Bound states of a network with four attractive vertices and one lead

The wires are AD, BD of length 1; BC, DG, FG, HJ of length 2; AB, AE, BE, CF, FH, HI, IJ of length 3. A half-infinite lead starts at G. A continuous ψ has the energy ∫ψ′² + Σαψ(vertex)², with α = −3 at F; α = −2 at B, C and I; α = 0 at A and D; α = 2 at E, G, H and J. Count the levels λ = −κ² below the continuum, and bound them.

Bounds on λ and κ are rounded outwards (lower ones down, upper ones up), and for the supersolution κ coth κℓ is rounded down and κ/sinh κℓ up. Percentages and factors come from the printed bounds, and are rounded up.

For given vertex values, named after the vertices, the least energy is approached with ψ linear on the wires and nearly constant on the leads:

5A²/3 + B²/6 − 7C²/6 + 5D²/2 + 8E²/3 − 11F²/6 + 3G² + 19H²/6 − 4I²/3 + 17J²/6 − 2AB/3 − 2AD − 2AE/3 − BC − 2BD − 2BE/3 − 2CF/3 − DG − FG − 2FH/3 − 2HI/3 − HJ − 2IJ/3
= −(7/6)(C + 3B/7 + 2F/7)² + (8/3)(E − A/8 − B/8)² + (13/8)(A − 3B/13 − 8D/13)² + (23/91)(B − 112D/23 + 13F/23)² − (189/46)(D − 32F/189 + 23G/189)² + (1157/378)(G − 17F/89)² − (484/267)(F + 89H/484)² + (4687/1452)(H − 484I/4687 − 726J/4687)² − (19232/14061)(I + 5413J/19232)² + (55085/19232)J².

With four negative squares, there are exactly four negative levels.

Cutting every wire at its midpoint lowers all levels, and forcing ψ = 0 at a vertex's neighbours raises the lowest. Either way, each attractive vertex is left at the centre of a star, whose κ solves one equation.

vertex | cut star | pinned star
B | κ[tanh(κ/2) + tanh(κ) + 2 tanh(3κ/2)] = 2, κ ≤ 0.76 | unbound: Σ1/ℓ = 13/6 ≥ 2
C | κ[tanh(κ) + tanh(3κ/2)] = 2, κ ≤ 1.142 | κ[coth(2κ) + coth(3κ)] = 2, κ ≥ 0.977
F | κ[tanh(κ) + 2 tanh(3κ/2)] = 3, κ ≤ 1.122 | κ[coth(2κ) + 2 coth(3κ)] = 3, κ ≥ 0.983
I | κ[2 tanh(3κ/2)] = 2, κ ≤ 1.082 | κ[2 coth(3κ)] = 2, κ ≥ 0.994

So −1.31 ≤ λ₁ ≤ −0.988.

For given vertex values, the least energy plus κ²∫ψ² is a quadratic form. Its matrix Q has the diagonal α + κ×(leads) + Σκ coth κℓ and the off-diagonals −κ/sinh κℓ. At κ = 1.04, (κ coth κℓ, κ/sinh κℓ) is (1.336, 0.841) for ℓ = 1; (1.072, 0.264) for ℓ = 2; (1.044, 0.093) for ℓ = 3. Rounded down and applied to (1, 3, 20, 1, 1, 14, 1, 1, 3, 1), Q gives

A: 3.424×1 − 0.093×(3 + 1) − 0.841×1 = 2.211
B: 2.496×3 − 0.093×(1 + 1) − 0.264×20 − 0.841×1 = 1.181
C: 0.116×20 − 0.264×3 − 0.093×14 = 0.226
D: 3.744×1 − 0.841×(1 + 3) − 0.264×1 = 0.116
E: 4.088×1 − 0.093×(1 + 3) = 3.716
F: 0.160×14 − 0.093×(20 + 1) − 0.264×1 = 0.023
G: 5.184×1 − 0.264×(1 + 14) = 1.224
H: 5.160×1 − 0.093×(14 + 3) − 0.264×1 = 3.315
I: 0.088×3 − 0.093×(1 + 1) = 0.078
J: 4.116×1 − 0.264×1 − 0.093×3 = 3.573

Such a positive vector with no negative row (a supersolution) makes Q positive semidefinite, so λ₁ ≥ −1.0816. In general Q has one negative pivot for each level below −κ². Take the pivots from A to J.

At κ = 1.033 they are 3.41, 2.47, 0.075, 3.11, 4.07, 0.021, 1.52, 3.73, 0.072, 3.95, and at 1.032 the negative one is G's −0.23, so −1.0671 ≤ λ₁ ≤ −1.0650.
At κ = 0.998 they are 3.32, 2.35, 0.0061, 1.36, 3.92, −3.80, 5.12, 5.04, 0.0040, 1.26, and at 0.997 the negative ones are F's −16 and J's −1.4, so −0.9961 ≤ λ₂ ≤ −0.9940.
At κ = 0.947 they are 3.19, 2.18, −0.095, 3.11, 3.90, 0.021, 1.26, 2.65, −0.098, 4.07, and at 0.946 the negative ones are C's −0.097, H's −15 and I's −0.094, so −0.8969 ≤ λ₃ ≤ −0.8949.
At κ = 0.335 they are 1.91, 0.445, −1.47, 0.230, 0.563, −2.72, 0.307, 3.36, −1.15, 3.04, and at 0.334 the negative ones are C's −1.5, F's −3.0, G's −0.11 and I's −1.1, so −0.11223 ≤ λ₄ ≤ −0.11155.

Against those upper bounds, κ² of the deepest cut stars overstates the binding energies by at most 23%, 27%, 31% and a factor of 5.2, and the supersolution, with κ set just above the numerical ground state's, overstates the first by at most 1.6%.